Ground-state bootstrap of two planar rotors with gear-like coupling

The angles φⱼ have period 2π, and nⱼ = −i ∂/∂φⱼ has no cut-off. H = n₁² + n₂² + V, with
  V = −2 cos φ₁ − 2 cos φ₂ − 3 cos(2φ₁ + φ₂).
Bound the ground energy E₀ on both sides.

Bounds, including derived ones, are rounded outwards (lower ones down, upper ones up). Gaps and growth factors come from the printed numbers.

The ground state is invariant under (φ₁, φ₂) → (−φ₁, −φ₂). For an angle θ, write i[H, θ] = 2κm with [θ, m] = i, and V′ = i[m, V]. The stationarity of m sin tθ is the recursion 2κt⟨m cos tθ m⟩ = ⟨V′ sin tθ⟩ − ½κt³⟨cos tθ⟩. For instance, at t = 1:
  θ = 2φ₁ + φ₂: κ = 5, m = 0.4n₁ + 0.2n₂, V′ = 0.8 sin φ₁ + 0.4 sin φ₂ + 3 sin(2φ₁ + φ₂)
    ⟨m cos θ m⟩ = 0.15 + 0.02⟨cos 2φ₁⟩ + 0.04⟨cos(φ₁ + φ₂)⟩ − 0.25⟨cos(2φ₁ + φ₂)⟩ − 0.04⟨cos(3φ₁ + φ₂)⟩ − 0.02⟨cos(2φ₁ + 2φ₂)⟩ − 0.15⟨cos(4φ₁ + 2φ₂)⟩
  θ = φ₁: κ = 1, m = n₁, V′ = 2 sin φ₁ + 6 sin(2φ₁ + φ₂)
    ⟨m cos θ m⟩ = 0.5 − 0.25⟨cos φ₁⟩ − 0.5⟨cos 2φ₁⟩ + 1.5⟨cos(φ₁ + φ₂)⟩ − 1.5⟨cos(3φ₁ + φ₂)⟩
  θ = φ₂: κ = 1, m = n₂, V′ = 2 sin φ₂ + 3 sin(2φ₁ + φ₂)
    ⟨m cos θ m⟩ = 0.5 − 0.25⟨cos φ₂⟩ + 0.75⟨cos 2φ₁⟩ − 0.5⟨cos 2φ₂⟩ − 0.75⟨cos(2φ₁ + 2φ₂)⟩

For a real periodic F, H is the local energy ε = (H exp F)/exp F plus a positive form in the operators ∂ⱼ − ∂ⱼF. Take
  F = 0.9 cos φ₁ + 0.9 cos φ₂ + 0.3 cos(2φ₁ + φ₂)
  ∂₁F = −0.9 sin φ₁ − 0.6 sin(2φ₁ + φ₂)
  ∂₂F = −0.9 sin φ₂ − 0.3 sin(2φ₁ + φ₂)
  ε = −1.035 − 1.1 cos φ₁ − 1.1 cos φ₂ + 0.135 cos 2φ₁ − 0.54 cos(φ₁ + φ₂) + 0.405 cos 2φ₂ − 1.5 cos(2φ₁ + φ₂) + 0.54 cos(3φ₁ + φ₂) + 0.27 cos(2φ₁ + 2φ₂) + 0.225 cos(4φ₁ + 2φ₂)
A sum of squares proves ε ≥ −3.93, so E₀ ≥ −3.93. With more harmonics,
  F = 1.34 cos φ₁ + 0.81 cos φ₂ + 0.34 cos(φ₁ + φ₂) − 0.04 cos 2φ₂ + 0.21 cos(2φ₁ + φ₂) − 0.03 cos(3φ₁ + φ₂)
  ε = −1.4594 − 1.1055 cos φ₁ − 1.5808 cos φ₂ + 0.7685 cos 2φ₁ + 0.1172 cos(φ₁ + φ₂) + 0.0272 cos(φ₁ − φ₂) + 0.16805 cos 2φ₂ + 0.0243 cos 3φ₁ − 1.3738 cos(2φ₁ + φ₂) + 0.0168 cos(2φ₁ − φ₂) + 0.2754 cos(φ₁ + 2φ₂) − 0.0648 cos 3φ₂ + 0.2628 cos(3φ₁ + φ₂) − 0.0024 cos(3φ₁ − φ₂) + 0.2857 cos(2φ₁ + 2φ₂) − 0.0272 cos(φ₁ + 3φ₂) + 0.0032 cos 4φ₂ − 0.1206 cos(4φ₁ + φ₂) + 0.1899 cos(3φ₁ + 2φ₂) − 0.0168 cos(2φ₁ + 3φ₂) + 0.06945 cos(4φ₁ + 2φ₂) + 0.0024 cos(3φ₁ + 3φ₂) − 0.0441 cos(5φ₁ + 2φ₂) + 0.0045 cos(6φ₁ + 2φ₂)
Now ε ≥ −3.7, so E₀ ≥ −3.7.

At level L, an operator O combines products of up to L of V's exponentials, and of up to L − 1 with one nⱼ. Every state has ⟨O†O⟩ ≥ 0, and the ground state is stationary and has ⟨O†[H, O]⟩ ≥ 0 too. The least and greatest ⟨H⟩ that they allow bound E₀, by exactly checked semidefinite duals. The gap is from the lower bound to the best trial energy, relative to the energy gained from V, −E₀ ≈ 3.46.

L | operators | lower, from ⟨O†O⟩ alone | lower | upper | gap | seconds
1 | 9 | −3.78 | −3.72 | none | 0.074 | 0.07
2 | 35 | −3.474 | −3.4657 | −0.19 | 8.9×10⁻⁴ | 0.5
3 | 85 | −3.4641 | −3.462642 | −1.04 | 9.0×10⁻⁶ | 8

Trial states give E₀ ≤ −3.28 (a product state) and E₀ ≤ −3.462611 (all |nⱼ| ≤ 15). With constraints left out at level 2:

restriction | lower | distance from the best trial energy grows by
no exponential multiplies an nⱼ | −3.495 | ×10
only multiples of one term's angle | −3.4709 | ×2.7
no new operator uses 2φ₁ + φ₂ | −3.479 | ×5.3
no new operator uses φ₁ | −3.484 | ×6.9
no new operator uses φ₂ | −3.487 | ×7.9

The constraints bound other means too. The last two columns are uncertified.

mean of | certified at level 2, with ⟨H⟩ ≤ the trial energy | an optimum of ⟨O†O⟩ ≥ 0 at level 1 | product state
cos(2φ₁ + φ₂) | [0.5728, 0.5777] | 0.62 | 0.49
cos φ₁ | [0.8565, 0.8639] | 0.86 | 0.88
cos φ₂ | [0.7761, 0.7822] | 0.75 | 0.82
n₁² | [0.962, 0.986] | 0.83 | 0.96
n₁n₂ | [0.2560, 0.2653] | 0.20 | 0 within 10⁻⁴
n₂² | [0.562, 0.579] | 0.46 | 0.62

O = 0.6 sin φ₁ − sin φ₂ − 0.1 sin(2φ₁ + φ₂) has zero mean, ⟨O[H, O]⟩ ≤ 0.959 and ⟨O²⟩ ≥ 0.494, so E₁ − E₀ ≤ 1.942 (diagonalization gives 1.782). Second-order perturbation theory gives −4.90, which is provably too low. The harmonic approximation min V + ½Σω, with min V ≈ −7 and ω ≈ 2, 5.83, gives −3.085, which is provably too high.